The ground-state spin of Cr₁₂ as a ring of 4 diamonds

All 12 sites are Cr³⁺ (s = 3/2). H = Σ J Sᵢ·Sⱼ over 20 bonds (model values, cm⁻¹):
J = 10 on 2–3, 5–6, 8–9, 11–12
J = 4 on 1–2, 1–3, 1–11, 1–12, 2–4, 3–4, 4–5, 4–6, 5–7, 6–7, 7–8, 7–9, 8–10, 9–10, 10–11, 10–12
Without diagonalizing, which total spin from 0 to 18 has the least energy E(S)? M is the total Sᶻ.

Bounds are rounded outwards (lower ones down, upper ones up) unless marked “about”. Differences and the percentage come from the printed bounds.

Lieb–Mattis fails on the loop 1–2–3–1, with its 3 antiferromagnetic bonds. A best collinear state turns 2, 5, 8, 11 down and frustrates 1–3, 1–12, 3–4, 4–6, 6–7, 7–9, 9–10, 10–12, for an energy −234 + 2×72 = −90 and |M| = 6. Others tie with it at |M| = 0 and 3. A matrix-product state certifies E(2) ≤ −171.99. Any sector with a lower bound above that is out.

Split H − 12M into solvable pieces and their symmetry images, whose minima add up to a lower bound. S(A) sums the spins on the sites A, and a ⊗ b → c gives the sizes of two spins and of their sum. M′ is a piece's own M:
  2 S₂·S₃ is least at 3/2 ⊗ 3/2 → 0: 2×(−3.75) = −7.5; likewise S₅·S₆, S₈·S₉ and S₁₁·S₁₂
  2 S(1,2,3)² − 6M′ is least at spin 1/2: 2×0.75 − 6×(1/2) = −1.5 [8 images]
Bonds in several pieces get their full J: 2×4 + 2 = 10 on 2–3 (and bonds equivalent by symmetry). The pieces' fields total 2×6 = 12 on every site. Subtract the squares' s(s+1) terms, 180. The sum is −4×7.5 − 8×1.5 − 180 = −222, so at M = S, E(S) ≥ −222 + 12S. That reaches −171.99 at S ≈ 4.17, and excludes S ≥ 5.

A moment bound minimizes ⟨H⟩ requiring only ⟨O†O⟩ ≥ 0 for spin polynomials O of a given degree (at degree 3, scalars and vectors on connected sites), and that S² acts as S(S+1) in the moments used. Optimality adds two facts about a sector's lowest state: ⟨[H, Sᵢ·Sⱼ×Sₖ]⟩ = 0, and ⟨[O, [H, O]]⟩ ≥ 0 for O = Σ c Sᵢ·Sⱼ. Certified bounds on E(S) (costs are for S = 2), with a dash where one wasn't run:
S | multiplets | degree 1 (7 moments, <0.1 s) ≥ | degree 2 (109, 0.1 s) ≥ | + optimality (109, 0.2 s) ≥ | + degree 3 (327, 0.6 s) ≥ | trial ≤
0 | 52,844 | −195.01 | −168.24 | – | – | –
1 | 149,226 | −197.98 | −171.75 | −171.48 | −170.80 | −166.86
2 | 220,286 | −196.99 | −172.80 | −172.57 | −172.07 | −171.99
3 | 256,816 | −193.42 | −171.22 | −171.04 | −170.37 | −166.94
4 | 258,192 | −187.33 | −166.89 | – | – | –
The spins not listed are already excluded.

Degree 1 removes none; degree 2 removes S = 0, 1, 3 and 4. E(2) is enclosed to 0.08 cm⁻¹ (0.047% of 171.99). So the ground state has S = 2, and not the collinear 0, 3 or 6. The lowest level of another spin lies between −170.8 + 171.99 = 1.19 and −166.94 + 172.07 = 5.13 cm⁻¹ higher. In H − hM, no higher spin crosses before h = −170.37 + 171.99 = 1.62 cm⁻¹, about 1.7 T at g = 2 (0.9337 cm⁻¹ per tesla).

Uncertified mean ⟨Sᶻᵢ⟩ at M = S = 2 in the last relaxation (trial state in brackets): 1.11 (1.11) on {1,4,7,10}, −0.30 (−0.30) on {2,3,5,6,8,9,11,12}. Over all sites they add up to M, apart from rounding.